Ten quantum particles joined as a tree with five leaves: bounds from springs

Ten distinguishable particles of mass 1 move in the two-dimensional continuum at zero total momentum. They are bonded along 1–2, 1–3, 1–6, 1–7, 2–8, 3–4, 3–5, 8–9, 9–10, and H = Σpᵢ²/2mᵢ + Σ_bonds v(r), with ħ = 1. Bound the ground-state energy E for v = ln r and v = r^(3/2).

Bounds are rounded outwards (lower ones down, upper ones up), and the constants in their formulas in the safe direction. Percentages come from the printed numbers.

If the kinetic energy is at least Σap², with each p conjugate to its bond, then E is at least the sum of the lowest levels e(a) of ap² + v. The naive split divides each particle's 1/2m equally among its bonds. Any springs kr²/2 on the bonds give a split that wastes nothing: if their ground state has ⟨r²⟩ = D on a bond, then a = kD²/2 and p = Σₗ⟨rₗ·r⟩pₗ/⟨r²⟩ (optimized Hall–Post). In the tables D, a and e are rounded down in turn, and sums count each bond of a row. For k = 1 the normal modes' z = ω² solve (z − 1)³(z⁶ − 15z⁵ + 84z⁴ − 216z³ + 247z² − 97z + 10) = 0, and are 0.159, 0.456, 1, 1, 1, 2.21, 3.26, 3.58, 5.33, so Σω = ΣD ≈ 11.57.
bonds | naive a | D | a
1–2 | 1/8 + 1/4 = 3/8 | 1.211082 | 0.733359
1–3 | 1/8 + 1/6 = 7/24 | 1.178448 | 0.694369
1–6, 1–7 | 1/8 + 1/2 = 5/8 | 1.302149 | 0.847796
2–8 | 1/4 + 1/4 = 1/2 | 1.274722 | 0.812458
3–4, 3–5 | 1/6 + 1/2 = 2/3 | 1.325159 | 0.878023
8–9 | 1/4 + 1/4 = 1/2 | 1.291947 | 0.834563
9–10 | 1/4 + 1/2 = 3/4 | 1.357870 | 0.921905

For v = ln r, scaling gives e(a) ≥ 0.526508 + (ln a)/2. The best springs obey k ∝ 1/D, solved by iteration (0.1 s) and rounded.
bond | naive e | e at k = 1 | tuned k | D | a | e
1–2 | 0.0360 | 0.37144 | 0.96 | 1.24379 | 0.74256 | 0.37768
1–3 | −0.0896 | 0.34413 | 1 | 1.19492 | 0.71391 | 0.35800
1–6 (×2) | 0.2915 | 0.44395 | 0.85 | 1.40708 | 0.84144 | 0.44018
2–8 | 0.1799 | 0.42266 | 0.88 | 1.35638 | 0.80949 | 0.42083
3–4 (×2) | 0.3237 | 0.46146 | 0.82 | 1.45757 | 0.87104 | 0.45747
8–9 | 0.1799 | 0.43608 | 0.85 | 1.40194 | 0.83531 | 0.43653
9–10 | 0.3826 | 0.48585 | 0.78 | 1.53402 | 0.91775 | 0.48359
Summing over bonds gives E ≥ 1.9192 (naive), 3.87098 (k = 1) and 3.87193 (tuned k). Parabolas α + 0.7 kr²/2 that touch v lie above it, so envelope theory gives Σα + Σω ≤ −2.2441 + 10.7533 × √0.7, and E ≤ 6.7528. A Gaussian with variances sD has ⟨H⟩ ≤ 2.6884/s + 4.5 ln s + 1.9734, so E ≤ 4.1554 at s = 0.597. Write it as exp(−ρ²/4s). Any function of this hyperradius ρ sees at most −0.59743∇² + 9 ln ρ − 10.778 in 18 dimensions, the operator that reproduces those terms, so E ≤ 4.1146. On a tree, a product of two-body ground states has no cross terms, so E ≤ 9 e(1) ≤ 4.7386, as e(1) ≤ 0.526509.
Thus 3.87193 ≤ E ≤ 4.1146. Relative to ⟨T⟩ = 4.5, the three splits fall short by 49%, 5.4% and 5.4%, and the envelope misses by 59%. Tuning the springs closes under 1% of the gap left at k = 1.

For v = r^(3/2), scaling gives e(a) ≥ 1.88446 a^(3/7). The best springs obey k ∝ 1/D^(1/4), solved by iteration (0.1 s) and rounded.
bond | naive e | e at k = 1 | tuned k | D | a | e
1–2 | 1.237 | 1.649929 | 0.99 | 1.218207 | 0.734594 | 1.651120
1–3 | 1.111 | 1.611747 | 1 | 1.181285 | 0.697717 | 1.615073
1–6 (×2) | 1.540 | 1.755717 | 0.97 | 1.321244 | 0.846657 | 1.754706
2–8 | 1.400 | 1.723971 | 0.98 | 1.287635 | 0.812421 | 1.723938
3–4 (×2) | 1.583 | 1.782276 | 0.97 | 1.344711 | 0.877000 | 1.781386
8–9 | 1.400 | 1.743919 | 0.97 | 1.311595 | 0.834336 | 1.743716
9–10 | 1.665 | 1.819920 | 0.96 | 1.385479 | 0.921384 | 1.819479
Summing over bonds gives E ≥ 13.059 (naive), 15.625472 (k = 1) and 15.625510 (tuned k). Parabolas α + 1.52 kr²/2 that touch v lie above it, so envelope theory gives Σα + Σω ≤ 2.331 + 11.424 × √1.52, and E ≤ 16.416. A Gaussian with variances sD has ⟨H⟩ ≤ 2.85587/s + 16.9503 s^(3/4), so E ≤ 15.642 at s = 0.426. Functions of its hyperradius see at most −0.634638∇² + 1.95977 ρ^(3/2) in 18 dimensions, so E ≤ 15.639. On a tree, a product of two-body ground states has no cross terms, so E ≤ 9 e(1) ≤ 16.961, as e(1) ≤ 1.88447.
Thus 15.625510 ≤ E ≤ 15.639. Relative to the best upper bound, the three splits fall short by 16%, 0.087% and 0.086%, and the envelope misses by 5.0%. Tuning the springs closes under 1% of the gap left at k = 1.